The order of the levels of a one-electron model of Ce⁸⁺

In the continuum in three dimensions, H = −½∇² + V(r) in atomic units, with V(r) = −(9 + 49/(1 + 4.2(e^(1.4r) − 1)))/r. The parameters are round model values. A level's label starts with its number of radial nodes plus ℓ + 1. In what order do the bound levels come, as 50 spin-½ particles fill them, and how short a proof does each step have?

Bounds are rounded outwards (lower ones down, upper ones up), and each staircase's heights away from the curve that it bounds, sometimes with an extra margin. Gaps between levels come from the printed numbers.

At a fixed energy ε, w = √r times the radial function obeys w″ = Qw in the variable ln r, with Q = (ℓ + ½)² + 2r²(V − ε). By Sturm's theorem its zeros count the sector's levels below ε, and raising Q can only remove zeros. So a staircase above Q can prove that one level is below ε, and a staircase below Q that the next is above. The table lists consecutive levels from a validated integration, leaving out the deepest, with the running number of states. It then gives the gap to the next level, between the middles of their intervals and relative to the lower one's binding energy, a separating ε, and the fewest steps found for the two staircases, with at most 60 each and round radii.

level | E between | states | gap | ε | steps
3s | −56.98 and −56.97 | 12 | 8.7% | – | none found
3p | −52.05 and −52.04 | 18 | 18% | −47 | 38 + 15
3d | −42.66 and −42.65 | 28 | 60% | −30 | 7 + 11
4s | −17.01 and −17.00 | 30 | 11% | – | none found
4p | −15.07 and −15.06 | 36 | 23% | −13 | 35 + 24
4d | −11.55 and −11.54 | 46 | 37% | −9 | 14 + 5
4f | −7.280 and −7.279 | 60 | 13% | – | none found
5s | −6.341 and −6.340 | 62 | 12% | – | none found
5p | −5.605 and −5.604 | 68 | 22% | −5 | 44 + 22
5d | −4.345 and −4.344 | 78 | – | – | –
In this model the 50 particles leave ten places free in 4f.

Two of these pairs of staircases are written out below. On a step of height ±k², let a be k times its length in ln r. Then y = w′/w becomes k(y + k tanh a)/(k + y tanh a) for +k², and k(y − k tan a)/(k + y tan a) for −k². A finite first step starts w at y = k, and the last step adds a zero if it's entered with y < −k. A wall is an infinitely high step, which starts w at zero or ends the count. Each row gives the radius where a step ends, its height (proved in interval arithmetic), a, the new y and the zeros so far. The proof itself uses unrounded a and y.

For 3d < −30, Q = 6.25 − 18r + 60r² − 490r/(21e^(1.4r) − 16), and a staircase above Q must give at least one zero:
r | height | a | y | zeros
0.068 | 6.26 | – | 2.502 | 0
0.11 | 0.61 | 0.3757 | 1.294 | 0
0.155 | −1.34 | 0.3970 | 0.5508 | 0
0.32 | −2.62 | 1.173 | −1.825 | 0
0.42 | −0.16 | 0.1088 | −3.726 | 0
0.63 | 9.84 | 1.272 | 70.68 | 1
∞ | wall | – | – | 1

For 4s > −30, Q = 0.25 − 18r + 60r² − 490r/(21e^(1.4r) − 16), and a staircase below Q must give at most three zeros:
r | height | a | y | zeros
0.0013 | 0.1 | – | 0.3162 | 0
0.0035 | −0.15 | 0.3836 | 0.1203 | 0
0.0066 | −0.49 | 0.4440 | −0.1966 | 0
0.011 | −0.96 | 0.5005 | −0.8228 | 0
0.018 | −1.65 | 0.6326 | −3.327 | 0
0.051 | −4.33 | 2.167 | −0.07785 | 1
0.076 | −5.84 | 0.9640 | −3.732 | 1
0.41 | −9.41 | 5.170 | 0.7188 | 3
0.53 | −6.49 | 0.6540 | −1.015 | 3
0.67 | −1.68 | 0.3038 | −1.883 | 3
∞ | 6.4 | – | k ≈ 2.530 | 3

For 4d < −9, Q = 6.25 − 18r + 18r² − 490r/(21e^(1.4r) − 16), and a staircase above Q must give at least two zeros:
r | height | a | y | zeros
0.05 | 6.26 | – | 2.502 | 0
0.079 | 1.64 | 0.5858 | 1.565 | 0
0.105 | −0.25 | 0.1423 | 1.031 | 0
0.13 | −1.62 | 0.2718 | 0.5519 | 0
0.16 | −2.71 | 0.3418 | −0.03019 | 0
0.2 | −3.8 | 0.4350 | −0.9428 | 0
0.33 | −4.94 | 1.113 | −39.23 | 0
0.61 | −7 | 1.625 | 0.03353 | 1
0.73 | −5.74 | 0.4303 | −1.059 | 1
0.85 | −3.89 | 0.3002 | −2.003 | 1
0.99 | −1.06 | 0.1570 | −3.129 | 1
1.2 | 4.49 | 0.4076 | −5.379 | 1
1.7 | 23.73 | 1.697 | 25.41 | 2
∞ | wall | – | – | 2

For 4f > −9, Q = 12.25 − 18r + 18r² − 490r/(21e^(1.4r) − 16), and a staircase below Q must give no zeros:
r | height | a | y | zeros
0.175 | 1.73 | – | 1.315 | 0
0.275 | −0.41 | 0.2894 | 0.6978 | 0
0.77 | −1.62 | 1.310 | −1.334 | 0
1.1 | 0.8 | 0.3190 | −1.961 | 0
∞ | 7.65 | – | k ≈ 2.766 | 0